First hole band in a continuum model of twisted bilayer WSe₂ at 4.5°

Take a moiré period of 4.2 nm and a mass of 0.43 mₑ, rounded so that a wave p = (h, j), in reciprocal vectors 60° apart, costs 264|p|² = 264(h² + hj + j²) meV. Summing over g = (1, 0), (−1, 1), (0, −1), and with illustrative couplings, one valley's holes see −42 Σ cos(g·r + 90°) in layer 1 and −42 Σ cos(g·r − 90°) in layer 2. Tunnelling out of layer 2 multiplies by −18 Σ exp(iq·r), over q = (−1/3, −1/3), (2/3, −1/3), (−1/3, 2/3). Bloch vector k has p = k + G + K in layer 1 and k + G − K in layer 2, with K = (1/3, 1/3). G is any reciprocal vector. With bands E₁(k) ≤ E₂(k) ≤ …, bound the first one's width W and the gap Δ = min E₂ − max E₁, and test whether the band is topological.

Bounds not marked as approximate are rounded outwards (lower ones down, upper ones up), scaled squared distances up and margins down. Percentages and bounds on W and Δ come from the printed numbers.

The potential is at least −109.2 and the tunnelling at most 54 in norm, so H ≥ 264|p|² − 163.2. Using that on the waves beyond a cutoff, in the Schur complement, gives a lower matrix to set against Ritz's. At Γ and ±K, combine each wave with its turns by 120°, which takes (1, 0) to (−1, 1), and by 240°, weighted by 1, ωᵐ and ω²ᵐ, with ω = exp(2πi/3). H conserves this rotation index m, and the waves with |p|² ≤ 1/3 give these small matrices:

k | m | layer: diagonal entry | size of coupling | lowest level ≤ | with more waves
Γ | 0 | 1: 88 − 42 cos 90° = 88; 2: 88 − 42 cos 90° = 88 | 36 | 52.0 | [49.5, 49.6]
Γ | 1 | 1: 88 − 42 cos 210° ≈ 124.37; 2: 88 − 42 cos 210° ≈ 124.37 | 18 | 106.4 | [93.5, 93.6]
Γ | 2 | 1: 88 − 42 cos 330° ≈ 51.63; 2: 88 − 42 cos 330° ≈ 51.63 | 18 | 33.7 | [30.9, 31.0]
K | 0 | 1: 88 − 42 cos 90° = 88; 2: 0 | 18√3 | −9.9 | [−18.7, −18.6]
K | 1 | 1: 88 − 42 cos 330° ≈ 51.63 | – | 51.7 | [43.1, 43.2]
K | 2 | 1: 88 − 42 cos 210° ≈ 124.37 | – | 124.4 | [111.7, 111.8]

Inversion with the layers swapped gives −K the levels of K, with the same m. In the whole zone |k| ≤ 1/√3, and one lower matrix serves for all levels below 51 if the omitted waves lie higher:

waves | omitted waves at least | upper − lower for E₁ and E₂ at the corners
24 | 264(√(13/3) − 1/√3)² − 163.2 ≈ 434 | up to about 0.85
42 | 264(√(19/3) − 1/√3)² − 163.2 ≈ 830 | up to about 0.011

The symmetry k → −k, the rotations and a mirror with complex conjugation leave 1/12 of the zone, a triangle with corners Γ = (0, 0), M = (1/2, 0) and K = (1/3, 1/3). Cut it into cells, and let μ ≤ E₁ be the lower matrix's least eigenvalue. For any point c, μ − 264|k − c|² is concave in k, so its least value at the corners bounds the whole cell. With rounded entries, four triangles give E₁ ≥ −19.3:

corners | μ there | c | 264 × squared distance to c | least difference
Γ, M, (1/6, 1/6) | 30.9, −9.1, −1.6 | (0.39, 0.02) | 42.4, 2.8, 10.2 | −11.9
(1/6, 1/6), (1/3, 1/12), K | −1.6, −7.6, −18.7 | (0.33, 0.29) | 16.4, 11.1, 0.6 | −19.3
(1/3, 1/12), (5/12, 1/6), K | −7.6, −14.8, −18.7 | (0.33, 0.29) | 11.1, 3.2, 0.6 | −19.3
(1/3, 1/12), M, (5/12, 1/6) | −7.6, −9.1, −14.8 | (5/12, 1/6) | 5.5, 5.5, 0 | −14.8

From above, freeze each cell's lowest state at its centre. Its energy is convex in k, so the corners prove E₁ ≤ 40.0:

corners | frozen state's energy there
Γ, (1/4, 0), (1/12, 1/12) | 40.0, 8.5, 18.6
(1/12, 1/12), (1/4, 0), (1/6, 1/6) | 18.4, 8.0, 0.4
(1/6, 1/6), M, K | 0.3, −1.8, −16.0
(1/4, 0), M, (1/6, 1/6) | 6.6, −6.2, 3.0

E₂ is bounded from below like E₁, after adding to the lower matrix a large multiple of the projector on the centre's lowest state, which has rank one. Conversely, E₁ ≤ −18.613 at K, E₁ ≥ 30.968 at Γ and E₂ ≤ 19.586 at M, so Δ ≤ −11.382 and W ≥ 49.581. The slack is the distance to that, as a share of it. Now bisect the worst cell repeatedly, each half keeping its parent's bound if that is better. Here the corner values and distances aren't rounded.

triangles, at most | min E₁ ≥ | max E₁ ≤ | min E₂ ≥ | W ≤ | slack | time
4 | −19.1 | 40.0 | 14.5 | 59.1 | 19% | 75 ms
16 | −18.619 | 30.976 | 19.524 | 49.595 | 0.028% | 0.3 s

So 49.581 ≤ W ≤ 49.595 and −11.452 ≤ Δ ≤ −11.382 meV. The bands overlap in energy, so these bounds don't show that band 1 is separate, or decide its Chern number.

As the bias (half of which is added to layer 1, and half taken from the last layer) varies from its 0 meV, these are the lowest state's m and the least margin by which it lies below the next:

bias | Γ | K | −K
0 | 2, by 18 | 0, by 61 | 0, by 61
5 | 2, by 18 | 0, by 66 | 0, by 57
15 | 2, by 19 | 0, by 75 | 0, by 48
40 | 2, by 24 | 0, by 99 | 0, by 26
80 | 2, by 29 | 0, by 136 | 1, by 2.6

So bands 1 and 2 touch at −K between 40 and 80.